Temple's bound for the bare nuclei of BeH₃⁻ with one electron, BeH₃⁶⁺

Nucleus 1 (charge 4) is at (0,0,0); nuclei 2–4 (charge 1) are at height z = 0, 2.7 from the z axis, at azimuths 0°, 120° and 240°. They are held fixed. An electron in ℝ³, at distances r₁, …, r₄ from them, has H = −½Δ − 4/r₁ − 1/r₂ − 1/r₃ − 1/r₄ in atomic units. We enclose its ground energy E from a trial function's mean ⟨H⟩ and variance σ².

Bounds are rounded outwards (lower ones down, upper ones up), and gaps come from the printed numbers. Each basis's ⟨H⟩ and Eckart's numerator are rounded up, and ρ and Eckart's denominator down.

The point group D₃h makes the sites within {2–4} equivalent. The distances, which the sums use unrounded, are
site | to 1 | to 2 | to 3 | to 4 | others' charge/distance, summed | ⟨H⟩ in its 1s orbital
1 | 0 | 2.7 | 2.7 | 2.7 | 1.11 | −9.11
2 | 2.7 | 0 | 4.68 | 4.68 | 1.91 | −2.38

The ground state has no node, so the group leaves it unchanged, and all trial functions below are invariant too. If ρ is at most the next level of that symmetry, then ⟨(H−E)(H−ρ)⟩ ≥ 0, so E ≥ ⟨H⟩ − σ²/(ρ − ⟨H⟩) once ⟨H⟩ < ρ. Birman–Schwinger with N Sturmian shells on each of the 4 sites and a bounded tail certifies these floors under the first three such levels:
N | lowest | second | third | time
2 | −12.6 | −4.55 | −4.46 | 10 ms
4 | −10.6 | −3.58 | −2.62 | 9 ms
6 | −9.83 | −3.37 | −2.32 | 10 ms
8 | −9.50 | −3.27 | −2.25 | 20 ms
12 | −9.27 | −3.19 | −2.20 | 80 ms
20 | −9.156 | −3.149 | −2.173 | 2.0 s
So take ρ = −3.15.

As a first trial function u, add up
3e^(−1.5r₁²) + 10e^(−8r₁²) + 7e^(−50r₁²).
With T = −½Δ and V = T − H, normalized u has ⟨T⟩ = 7.06, ⟨V⟩ = 16.06, ‖Tu‖² = 193.7, 2⟨Tu,Vu⟩ = 528.2 and ⟨V²⟩ = 467.5. So ⟨H⟩ is in [−9.00, −8.99] and σ² = ‖Hu‖² − ⟨H⟩² ≈ 193.7 − 528.2 + 467.5 − 80.9, from unrounded integrals, is at most 52.1, which gives E ≥ −9.00 − 52.1/5.84 ≥ −18.0.

Now give each site Gaussians with exponents 0.4×2.5ʲ, j = 0–31 for s, 1–10 for p, 1–6 for d and 2–4 for f, and keep their combinations of that symmetry; the interval integrals take 1.5 s. Temple uses the Ritz vector, and Lehmann's bound is Temple's maximized over the basis, which grows in j or in angular momentum, whichever gives the smaller σ². The split is the percentage of σ² within 0.03 of a site, from 0.03 to 0.3, and beyond 0.3 (uncertified).
basis | size | ⟨H⟩ | σ² ≤ | split | Temple | Lehmann | its gap/(−E)
s, j≤3 | 8 | −8.424 | 65.2 | 40/53/7 | −20.79 | −9.42 | 11%
s, j≤6 | 14 | −9.091 | 46.1 | 88/12/<1 | −16.86 | −9.39 | 3.3%
s, j≤10 | 22 | −9.111 | 9.12 | 100/<1/<1 | −10.65 | −9.35 | 2.6%
s, j≤15 | 32 | −9.111 | 0.954 | 100/<1/<1 | −9.28 | −9.22 | 1.2%
s, j≤20 | 42 | −9.1110 | 0.0983 | 99/<1/1 | −9.128 | −9.127 | 0.18%
s, j≤25 | 52 | −9.11109 | 0.0107 | 92/1/7 | −9.1129 | −9.1129 | 0.020%
s, j≤31 | 64 | −9.111098 | 0.00148 | 44/8/48 | −9.11135 | −9.11134 | 0.0027%
sp, j≤31 | 74 | −9.111100 | 0.00149 | 44/8/48 | −9.11135 | −9.11134 | 0.0026%
spd, j≤31 | 92 | −9.111109 | 0.00139 | 47/8/45 | −9.11135 | −9.11134 | 0.0025%
spdf, j≤31 | 101 | −9.111110 | 0.00137 | 48/8/44 | −9.11134 | −9.11134 | 0.0025%
In the last row Temple's bound is 0.00137/5.96 ≈ 0.00023 under ⟨H⟩, and beats the Sturmian floor −9.156.

Raising the top exponent from 372529 to 3.6×10⁷ divides σ² by 9.7 and lifts Temple's bound by 0.15, while the unrounded ⟨H⟩ moves by 9×10⁻⁸. A missing cusp costs variance in proportion to (charge × ψ)² at the site. The best ψ has |ψ| = 4.5 at {1} and |ψ| = 0.00017 at {2–4}, which, counting every site, predicts shares of 100% and <1%; within 0.03 of the sites, the row s, j≤15 has 100% and <1%. In the row s, j≤3, Lehmann's vector cuts Temple's error, measured from −9.111110, 38-fold although only 13% of it is the wanted state; 87% is the last row's second Ritz state, at −3.13.

Leaving out some of the 101 functions moves the two unrounded bounds as follows:
left out | ⟨H⟩ rises by | Lehmann falls by
j>10 | 9.1×10⁻⁵ | 0.18
exponents up to 1 | 0.018 | 0.0046
p | 3.9×10⁻⁷ | 1.8×10⁻⁷
d | 9.3×10⁻⁶ | 6.5×10⁻⁶
f | 1.3×10⁻⁶ | 1.3×10⁻⁶
those on {1} | 6.5 | no bound is left
those on {2–4} | 1.5×10⁻⁶ | 4.7×10⁻⁷

With ρ = −4.55 from N = 2, Temple's last gap would be 0.00030 in place of 0.00023. Lehmann's method with two levels under ρ = −2.18 gives E ≥ −9.11130. Its floor for the second level of this symmetry, with the second Ritz value, puts that level in [−3.1334, −3.1263], which is [5.9777, 5.9850] above E. By Eckart's inequality, at most (⟨H⟩ − E)/(ρ − E) ≤ 0.00019/5.96 ≤ 3.2×10⁻⁵ of the last Ritz vector's squared norm lies outside the true state. Altogether −9.1113 ≤ E ≤ −9.11111.